Testing the textbook uncertainty estimate for a Coulomb-plus-cubic potential in three dimensions

(a) A particle in three dimensions has H = −∇² + V with V = r³ − 1/r (ħ²/2m = 1). E₀ is its lowest energy with angular momentum ℓ = 3. The kinetic energy here is at least (81/4)/⟨r²⟩. Let C be the minimum over s > 0 of F = 81/(4s²) + V(s). Prove or refute the claim E₀ ≥ C.
(b) As in (a), with V = 2r³ − 1/r.
(c) As in (a), with V = 4r³ − 1/r.

Bounds, including those on C, are rounded outwards (lower ones down, upper ones up). Gaps and percentages come from the rounded numbers as printed.

(a) Writing ψ = r³Yf(r), with Y a spherical harmonic, makes f a radial function in 9 dimensions, with ∇²f = f″ + 8f′/r and weight r⁸.

Jensen's inequality would settle it if V were convex in r², but −1/r is concave in it. Here F = s³ − 1/s + 81/(4s²), and
  s²(F − 1522/135) = s⁵ − 1522s²/135 − s + 81/4 = (s − 5/3)²(s³ + 10s²/3 + 25s/3 + 326/45) + 41/324 ≥ 0
while F(5/3) = 125/27 − 3/5 + 729/100 = 30563/2700 < 11.320. So C is at most that, and at least 1522/135 > 11.274.

For real W(r), integrating ‖f′ + Wf‖² by parts gives H = A†A + U, with A = d/dr + W and U = V + div W − W², where div W = W′ + 8W/r (it is enough to treat f that vanish near r = 0). As A†A ≥ 0, E₀ ≥ inf U, and a number lies under U if the difference can be written with no negative term. With W = kr + b + a/r, U = r³ − k²r² − 2bkr − 2ak − b² + 9k + (−2ab + 8b − 1)/r + (7a − a²)/r², and inf U is largest near a = 0.846, b = −1.46 and k = 2.21. For W = 9r/4 − 31/20 + 9/(10r),
  div W = 81/4 − 62/(5r) + 63/(10r²) and W² = 81r²/16 − 279r/40 + 2581/400 − 279/(100r) + 81/(100r²)
  U = r³ − 81r²/16 + 279r/40 + 5519/400 − 1061/(100r) + 549/(100r²)
  r²(U − 231/20) = r⁵ − 81r⁴/16 + 279r³/40 + 899r²/400 − 1061r/100 + 549/100 = (r − 2)²[r(r − 7/6)² + (61/48)(r − 949/915)² + 313/82350] + (2/75)(r − 1/2)² ≥ 0
so E₀ ≥ 231/20 = 11.55. That exceeds C, so the claim is true here.

Upper bound. The mean energy of any trial state is at least E₀. The state f = e^(−a²r²/2) has ⟨rⁿ⁺²⟩/⟨rⁿ⟩ = (n + 9)/(2a²) and ⟨r⟩ = 128/(35√π·a), and kinetic energy 9a²/2. So ⟨H⟩ = 9a²/2 + 128/(7√π·a³) − 32a/(35√π), which has a minimum near a = 1.29, and a = 32/25 gives E₀ ≤ 4608/625 + 15625/(1792√π) − 1024/(875√π) < 11.632.

So 11.550 ≤ E₀ ≤ 11.632, a gap of 1.1% of the kinetic energy (7.50). Numerically (uncertified) E₀ ≈ 11.6159. On the same scale the lower bound misses it by 0.88%, and the upper by 0.21%. C ≈ 11.3196 lies below the numerical E₀ by 4.0% of that scale.

(b) Jensen's inequality would settle it if V were convex in r², but −1/r is concave in it. Here F = 2s³ − 1/s + 81/(4s²), and
  s²(F − 15) = 2s⁵ − 15s² − s + 81/4 = (s − 29/20)²(2s³ + 29s²/5 + 2523s/200 + 8889/1000) + (1/2)(s − 7/4)² + 81s/16000 + 11851/400000 ≥ 0
while F(3/2) = 27/4 − 2/3 + 9 = 181/12 < 15.084. So C is at most that, and at least 15.

With W = kr + b + a/r, U = 2r³ − k²r² − 2bkr − 2ak − b² + 9k + (−2ab + 8b − 1)/r + (7a − a²)/r², and inf U is largest near a = 0.849, b = −1.69 and k = 2.92. For W = 29r/10 − 17/10 + 9/(10r),
  div W = 261/10 − 68/(5r) + 63/(10r²) and W² = 841r²/100 − 493r/50 + 811/100 − 153/(50r) + 81/(100r²)
  U = 2r³ − 841r²/100 + 493r/50 + 1799/100 − 577/(50r) + 549/(100r²)
  r²(U − 307/20) = 2r⁵ − 841r⁴/100 + 493r³/50 + 66r²/25 − 577r/50 + 549/100 = (r − 3/2)²[2r(r − 1)² + (1072/675)(r − 327/268)² + 76/1005] + r⁴/540 ≥ 0
so E₀ ≥ 307/20 = 15.35. That exceeds C, so the claim is true here.

Upper bound. The state f = e^(−a²r²/2) has ⟨rⁿ⁺²⟩/⟨rⁿ⟩ = (n + 9)/(2a²) and ⟨r⟩ = 128/(35√π·a), and kinetic energy 9a²/2. So ⟨H⟩ = 9a²/2 + 256/(7√π·a³) − 32a/(35√π), which has a minimum near a = 1.48, and a = 3/2 gives E₀ ≤ 81/8 + 2048/(189√π) − 48/(35√π) < 15.465.

So 15.350 ≤ E₀ ≤ 15.465, a gap of 1.2% of the kinetic energy (9.87). Numerically (uncertified) E₀ ≈ 15.4401. On the same scale the lower bound misses it by 0.91%, and the upper by 0.25%. C ≈ 15.0386 lies below the numerical E₀ by 4.1% of that scale.

(c) Jensen's inequality would settle it if V were convex in r², but −1/r is concave in it. Here F = 4s³ − 1/s + 81/(4s²), and
  s²(F − 159/8) = 4s⁵ − 159s²/8 − s + 81/4 = s(s − 5/4)²(4s² + 10s + 75/4) + (91/8)(s − 4/3)² + 7s/192 + 1/36 ≥ 0
while F(5/4) = 125/16 − 4/5 + 324/25 = 7989/400 < 19.973. So C is at most that, and at least 159/8 = 19.875.

With W = kr + b + a/r, U = 4r³ − k²r² − 2bkr − 2ak − b² + 9k + (−2ab + 8b − 1)/r + (7a − a²)/r², and inf U is largest near a = 0.847, b = −1.96 and k = 3.86. For W = 15r/4 − 7/4 + 3/(4r),
  div W = 135/4 − 14/r + 21/(4r²) and W² = 225r²/16 − 105r/8 + 139/16 − 21/(8r) + 9/(16r²)
  U = 4r³ − 225r²/16 + 105r/8 + 401/16 − 99/(8r) + 75/(16r²)
  r²(U − 163/8) = 4r⁵ − 225r⁴/16 + 105r³/8 + 75r²/16 − 99r/8 + 75/16 = (r − 4/3)²[(r − 5/6)²(4r + 141/61) + (2809/2928)(r − 163/159)²] + r/648 + 161/3888 ≥ 0
so E₀ ≥ 163/8 = 20.375. That exceeds C, so the claim is true here.

Upper bound. The state f = e^(−a²r²/2) has ⟨rⁿ⁺²⟩/⟨rⁿ⟩ = (n + 9)/(2a²) and ⟨r⟩ = 128/(35√π·a), and kinetic energy 9a²/2. So ⟨H⟩ = 9a²/2 + 512/(7√π·a³) − 32a/(35√π), which has a minimum near a = 1.70, and a = 17/10 gives E₀ ≤ 2601/200 + 512000/(34391√π) − 272/(175√π) < 20.528.

So 20.375 ≤ E₀ ≤ 20.528, a gap of 1.2% of the kinetic energy (13.0). Numerically (uncertified) E₀ ≈ 20.5028. On the same scale the lower bound misses it by 0.98%, and the upper by 0.19%. C ≈ 19.9609 lies below the numerical E₀ by 4.2% of that scale.